A sum of squares for ten Majorana fermions with seven couplings

The γᵢ are Hermitian, with γᵢγⱼ + γⱼγᵢ = 2δᵢⱼ, and act on 32 states, of both fermion parities. A string is a Hermitian product such as iγ₁γ₂, and squares to 1. Enclose the lowest eigenvalue E₀ of
  (a) H = −iγ₆γ₁₀ + iγ₇γ₈ + γ₁γ₂γ₃γ₄ − γ₁γ₂γ₉γ₁₀ − γ₂γ₃γ₅γ₁₀ − γ₃γ₄γ₆γ₈ + γ₄γ₆γ₇γ₉
  (b) H = 3iγ₆γ₁₀ + 3iγ₇γ₈ + γ₁γ₂γ₃γ₄ − 2γ₁γ₂γ₉γ₁₀ − γ₂γ₃γ₅γ₁₀ + γ₃γ₄γ₆γ₈ + γ₄γ₆γ₇γ₉

Bounds are rounded outwards (lower ones down, upper ones up). Unless stated otherwise, percentages come from the rounded numbers as printed.

(a) Giving each term its own lowest eigenvalue, E₀ ≥ −7. The aim is to write the energy as a constant plus squares A†A, whose means cannot be negative. Take
  A₁ = 6iγ₆γ₁₀ − 5iγ₂γ₃γ₅γ₆ − 2iγ₃γ₄γ₈γ₁₀ − γ₁γ₂γ₆γ₈ − 2γ₁γ₄γ₅γ₁₀
    A₁†A₁ = 70 − 60γ₂γ₃γ₅γ₁₀ − 24γ₃γ₄γ₆γ₈ + 24iγ₁γ₂γ₃γ₄γ₆γ₁₀
  A₂ = 6 + 5iγ₇γ₈ − 3γ₃γ₄γ₆γ₈
    A₂² = 70 + 60iγ₇γ₈ − 36γ₃γ₄γ₆γ₈
  A₃ = 5 − 2iγ₆γ₁₀ + 2γ₁γ₂γ₃γ₄ − 2γ₁γ₂γ₉γ₁₀ + 2γ₄γ₆γ₇γ₉
    A₃² = 41 − 20iγ₆γ₁₀ + 20γ₁γ₂γ₃γ₄ − 20γ₁γ₂γ₉γ₁₀ + 20γ₄γ₆γ₇γ₉ − 8iγ₁γ₂γ₃γ₄γ₆γ₁₀ + 8γ₃γ₄γ₉γ₁₀
Let W = A₁†A₁ + A₂² + 3A₃², and compare it with the energy term by term:
operator | coefficient in W | in 60H
iγ₆γ₁₀ | 3·(−20) = −60 | −60
iγ₇γ₈ | 60 | 60
γ₁γ₂γ₃γ₄ | 3·20 = 60 | 60
γ₁γ₂γ₉γ₁₀ | 3·(−20) = −60 | −60
γ₂γ₃γ₅γ₁₀ | −60 | −60
γ₃γ₄γ₆γ₈ | −24 − 36 = −60 | −60
γ₄γ₆γ₇γ₉ | 3·20 = 60 | 60
iγ₁γ₂γ₃γ₄γ₆γ₁₀ | 24 + 3·(−8) = 0 | 0
γ₃γ₄γ₉γ₁₀ | 3·8 = 24 | 0
1 | 70 + 70 + 3·41 = 263 | 0
So 60H = W − 263 − 24γ₃γ₄γ₉γ₁₀. As ⟨W⟩ ≥ 0 and no string's mean exceeds 1 in size, E₀ ≥ (−263 − 24)/60 = −287/60 ≥ −4.7834.

For an upper bound, start from the uniform mixture with γ₁γ₂γ₃γ₄ = iγ₇γ₈ = −1, γ₂γ₃γ₅γ₁₀ = γ₁γ₂γ₉γ₁₀ = 1. With c = cos θ and s = sin θ, U = exp(iθG/2) has U†PU = cP + i·sPG if P anticommutes with G. Apply U in turn for
  G = γ₃γ₄γ₆γ₇, c₁ = 15/17, s₁ = 8/17
  G = γ₁γ₂γ₆γ₉, c₂ = 12/13, s₂ = −5/13
  G = iγ₁γ₂γ₃γ₆γ₇γ₉, c₃ = 24/25, s₃ = 7/25
Only products of the fixed strings have nonzero means in the starting state, so ⟨iγ₆γ₁₀⟩ = −s₂c₃ = 24/65, ⟨iγ₇γ₈⟩ = −c₁c₃ = −72/85, ⟨γ₁γ₂γ₃γ₄⟩ = −c₃ = −24/25, ⟨γ₁γ₂γ₉γ₁₀⟩ = c₂c₃ = 288/325, ⟨γ₂γ₃γ₅γ₁₀⟩ = c₁c₂ = 180/221, ⟨γ₃γ₄γ₆γ₈⟩ = s₁c₂ = 96/221, ⟨γ₄γ₆γ₇γ₉⟩ = −s₃ = −7/25. This gives ⟨H⟩ = −24/65 − 72/85 − 24/25 − 288/325 − 180/221 − 96/221 − 7/25 ≤ −4.5913.

Hence −4.7834 ≤ E₀ ≤ −4.5913, a gap of 4.2% of the trial energy's depth below the spectrum's mean (at 0). Numerically (uncertified) E₀ ≈ −4.6095, so the lower bound has 91% of the slack. Of the unrounded lower bound's slack in the ground state, in shares rounded to add up, the squares in turn hold 16%, 28%, 36%, and the leftover terms 20%.

(b) Term by term, E₀ ≥ −12. Take
  A₁ = 2γ₃γ₄γ₆γ₈ − 4γ₁γ₂γ₆γ₈ + 4γ₁γ₄γ₅γ₁₀ − 4γ₃γ₄γ₉γ₁₀ − γ₁γ₂γ₃γ₆γ₇γ₉
    A₁†A₁ = 53 + 16γ₁γ₂γ₃γ₄ + 16γ₆γ₈γ₉γ₁₀ + 32γ₁γ₂γ₃γ₄γ₆γ₈γ₉γ₁₀ − 8γ₃γ₇γ₈γ₉ − 32γ₁γ₃γ₅γ₉ − 8γ₂γ₃γ₄γ₅γ₆γ₇γ₉γ₁₀
  A₂ = 9 + 6iγ₆γ₁₀ − 4γ₁γ₂γ₉γ₁₀ − 2γ₂γ₃γ₅γ₁₀ + 2γ₃γ₄γ₆γ₈ + γ₄γ₆γ₇γ₉ − γ₁γ₂γ₆γ₈
    A₂² = 143 + 108iγ₆γ₁₀ − 72γ₁γ₂γ₉γ₁₀ − 36γ₂γ₃γ₅γ₁₀ + 36γ₃γ₄γ₆γ₈ + 18γ₄γ₆γ₇γ₉ − 18γ₁γ₂γ₆γ₈ + 16γ₁γ₃γ₅γ₉ − 16γ₁γ₂γ₃γ₄γ₆γ₈γ₉γ₁₀ − 8γ₆γ₈γ₉γ₁₀ + 4γ₂γ₃γ₄γ₅γ₆γ₇γ₉γ₁₀ + 4γ₃γ₇γ₈γ₉ + 4γ₁γ₂γ₃γ₄
  A₃ = 6 + 6iγ₇γ₈ + γ₄γ₆γ₇γ₉ + γ₁γ₂γ₆γ₈
    A₃² = 74 + 72iγ₇γ₈ + 12γ₄γ₆γ₇γ₉ + 12γ₁γ₂γ₆γ₈
Let W = A₁†A₁ + 2A₂² + 3A₃²:
operator | in W | in 72H
iγ₆γ₁₀ | 2·108 = 216 | 216
iγ₇γ₈ | 3·72 = 216 | 216
γ₁γ₂γ₃γ₄ | 16 + 2·4 = 24 | 72
γ₁γ₂γ₉γ₁₀ | 2·(−72) = −144 | −144
γ₂γ₃γ₅γ₁₀ | 2·(−36) = −72 | −72
γ₃γ₄γ₆γ₈ | 2·36 = 72 | 72
γ₄γ₆γ₇γ₉ | 2·18 + 3·12 = 72 | 72
γ₆γ₈γ₉γ₁₀ | 16 + 2·(−8) = 0 | 0
γ₁γ₂γ₃γ₄γ₆γ₈γ₉γ₁₀ | 32 + 2·(−16) = 0 | 0
γ₃γ₇γ₈γ₉ | −8 + 2·4 = 0 | 0
γ₁γ₃γ₅γ₉ | −32 + 2·16 = 0 | 0
γ₂γ₃γ₄γ₅γ₆γ₇γ₉γ₁₀ | −8 + 2·4 = 0 | 0
γ₁γ₂γ₆γ₈ | 2·(−18) + 3·12 = 0 | 0
1 | 53 + 2·143 + 3·74 = 561 | 0
So 72H = W − 561 + 48γ₁γ₂γ₃γ₄. Thus E₀ ≥ (−561 − 48)/72 = −203/24 ≥ −8.4584.

For an upper bound, start from the uniform mixture with γ₁γ₂γ₃γ₄ = iγ₇γ₈ = −1, γ₂γ₃γ₅γ₁₀ = γ₁γ₂γ₉γ₁₀ = 1. Apply U in turn for
  G = γ₂γ₃γ₅γ₆, c₁ = 21/29, s₁ = −20/29
  G = γ₃γ₄γ₆γ₇, c₂ = 40/41, s₂ = −9/41
Then ⟨iγ₆γ₁₀⟩ = s₁c₂ = −800/1189, ⟨iγ₇γ₈⟩ = −c₂ = −40/41, ⟨γ₁γ₂γ₃γ₄⟩ = −1, ⟨γ₁γ₂γ₉γ₁₀⟩ = c₁ = 21/29, ⟨γ₂γ₃γ₅γ₁₀⟩ = c₁c₂ = 840/1189, ⟨γ₃γ₄γ₆γ₈⟩ = s₂ = −9/41, ⟨γ₄γ₆γ₇γ₉⟩ = 0. This gives ⟨H⟩ = 3·(−800/1189) + 3·(−40/41) − 1 − 2·(21/29) − 840/1189 − 9/41 = −9892/1189 ≤ −8.3195.

Hence −8.4584 ≤ E₀ ≤ −8.3195, a gap of 1.7% of the trial energy's depth below the spectrum's mean (at 0). Numerically E₀ ≈ −8.4062, so the upper bound has 62% of the slack. The squares hold 52%, 16%, 15%, and the leftover terms 17%.